Quantum Max Cut on a graph with 10 vertices and 17 edges

On 10 qubits, hᵢⱼ = (1 − SWAPᵢⱼ)/2 projects on a singlet. Bound the top eigenvalue λ of Σ hᵢⱼ over the 17 edges 1–2, 1–9, 1–10, 2–3, 2–4, 3–4, 3–6, 4–5, 4–6, 5–6, 5–8, 6–7, 7–8, 7–9, 8–9, 8–10, 9–10.

Bounds are rounded outwards (lower ones down, upper ones up). Percentages come from the printed bounds, and the share of λ that the matching achieves is rounded down.

Any state's score bounds λ from below. A maximum cut, {1,3,4,5,7,10} | {2,6,8,9}, misses 1–10, 3–4, 4–5, 8–9, and scores 13/2 as a product state. Singlets on the matching 1–10, 2–4, 3–6, 5–8, 7–9 leave 1/4 on the other edges, and score 5 + 12/4 = 8.

From above, a star of d edges has Σh ≤ (d+1)/2, so the positive parts of 2⟨h⟩ − 1 form a fractional matching. Its dual, yᵢ + yⱼ ≥ 1 with y = 1/2 on every vertex, gives λ ≤ (17 + 5)/2 = 11.

Squares of Hermitian operators are nonnegative, and expand by h² = h and {hᵢⱼ, hᵢₖ} = (hᵢⱼ + hᵢₖ − hⱼₖ)/2. Images are under (1 2)(3 10)(4 9)(5 7)(6 8).
  (2 − (h₁,₂ + h₁,₉ + h₁,₁₀))² = 4 − 2(h₁,₂ + h₁,₉ + h₁,₁₀) − 0.5(h₂,₉ + h₂,₁₀ + h₉,₁₀), weight 27, 2 images
  (4 − 3h₄,₅ − h₅,₆ − 2h₅,₈)² = 16 − 10.5h₄,₅ − 4.5h₅,₆ − 8h₅,₈ − 1.5h₄,₆ − 3h₄,₈ − h₆,₈, weight 7, 2 images
  (3 − 2h₃,₆ − (h₄,₆ + h₅,₆ + h₆,₇))² = 9 − 5h₃,₆ − 3(h₄,₆ + h₅,₆ + h₆,₇) − (h₃,₄ + h₃,₅ + h₃,₇) − 0.5(h₄,₅ + h₄,₇ + h₅,₇), weight 17, 2 images
  (3 − 2(h₁,₉ + h₁,₁₀ + h₉,₁₀))² = 9 − 6(h₁,₉ + h₁,₁₀ + h₉,₁₀), weight 9, 2 images
  (3 − 2(h₃,₄ + h₃,₆ + h₄,₆))² = 9 − 6(h₃,₄ + h₃,₆ + h₄,₆), weight 4, 2 images
  (3 − 2(h₄,₅ + h₄,₆ + h₅,₆))² = 9 − 6(h₄,₅ + h₄,₆ + h₅,₆), weight 4, 2 images
The weighted sum is ≥ 0, with constant 2×27×4 + 2×7×16 + 2×17×9 + 2×9×9 + 2×4×9 + 2×4×9 = 1052. Dropping non-edges, each coefficient of −h should reach 108:
  1–2: 2×27×2 = 108
  1–9, 2–4: 27×2 + 9×6 = 108
  1–10, 2–3: 27×2 + 9×6 = 108
  3–4, 9–10: 27×0.5 + 17×1 + 9×6 + 4×6 = 108.5
  3–6, 8–10: 17×5 + 4×6 = 109
  4–5, 7–9: 7×10.5 + 17×0.5 + 4×6 = 106, short by 2 each
  4–6, 8–9: 7×1.5 + 17×3 + 2×4×6 = 109.5
  5–6, 7–8: 7×4.5 + 17×3 + 4×6 = 106.5, short by 1.5 each
  5–8, 6–7: 7×8 + 17×3 = 107, short by 1 each
Since h ≤ 1, λ ≤ (1052 + 9)/108 < 9.8241.

Diagonalization certifies 9.01653 ≤ λ ≤ 9.01654. Measured from the lower end, the stars are 22% off and these squares 9.0%. At level k of a hierarchy, a semidefinite program finds the best sum of squares of degree-k polynomials in Paulis or swaps:
  Pauli level 1 (25 moments): λ ≤ 12.1902, 35% off
  swap level 1 (355 moments, 0.1 s): λ ≤ 9.2504, 2.6% off
  Pauli level 2 (355 moments, 0.2 s): λ ≤ 9.0872, 0.78% off
  swap level 1 plus products of two edges (1483 moments, 3 s): λ ≤ 9.01654, <0.001% off

Uncertified ⟨h⟩ at swap level 1 (in brackets, the top eigenstate), for one edge of each symmetry class: 0.77 (0.80) on 1–2, 0.50 (0.44) on 1–9, 0.49 (0.44) on 1–10, 0.45 (0.48) on 3–4, 0.73 (0.77) on 3–6, 0.74 (0.76) on 4–5, 0.23 (0.14) on 4–6, 0.46 (0.47) on 5–6, 0.63 (0.60) on 5–8. The relaxation puts 12.019 on the 36 pairs within {1…9}, where a total spin ≥ 1/2 allows (9 − 1)(9 + 3)/8 = 12. That constraint with its symmetry images gains almost nothing.

Total spin 5 scores 0. For each lower total spin S, the top eigenvalue, and its bound from swap level 1 with ⟨hS²⟩ = S(S+1)⟨h⟩ imposed:
  S = 4, irrep [9,1], dimension 10 − 1 = 9: x/2 ≈ 2.907, where x³ − 11x² + 36x − 34 = 0; bound 3.040
  S = 3, irrep [8,2], dimension 45 − 10 = 35: 5.418; bound 5.709
  S = 2, irrep [7,3], dimension 120 − 45 = 75: 7.411; bound 7.651
  S = 1, irrep [6,4], dimension 210 − 120 = 90: 8.616; bound 8.857
  S = 0, irrep [5,5], dimension 252 − 210 = 42: 9.017; bound 9.226
Only S = 0 has a bound reaching λ.

By the printed squares alone, the matching achieves 8/9.8241 ≥ 81.4% of λ.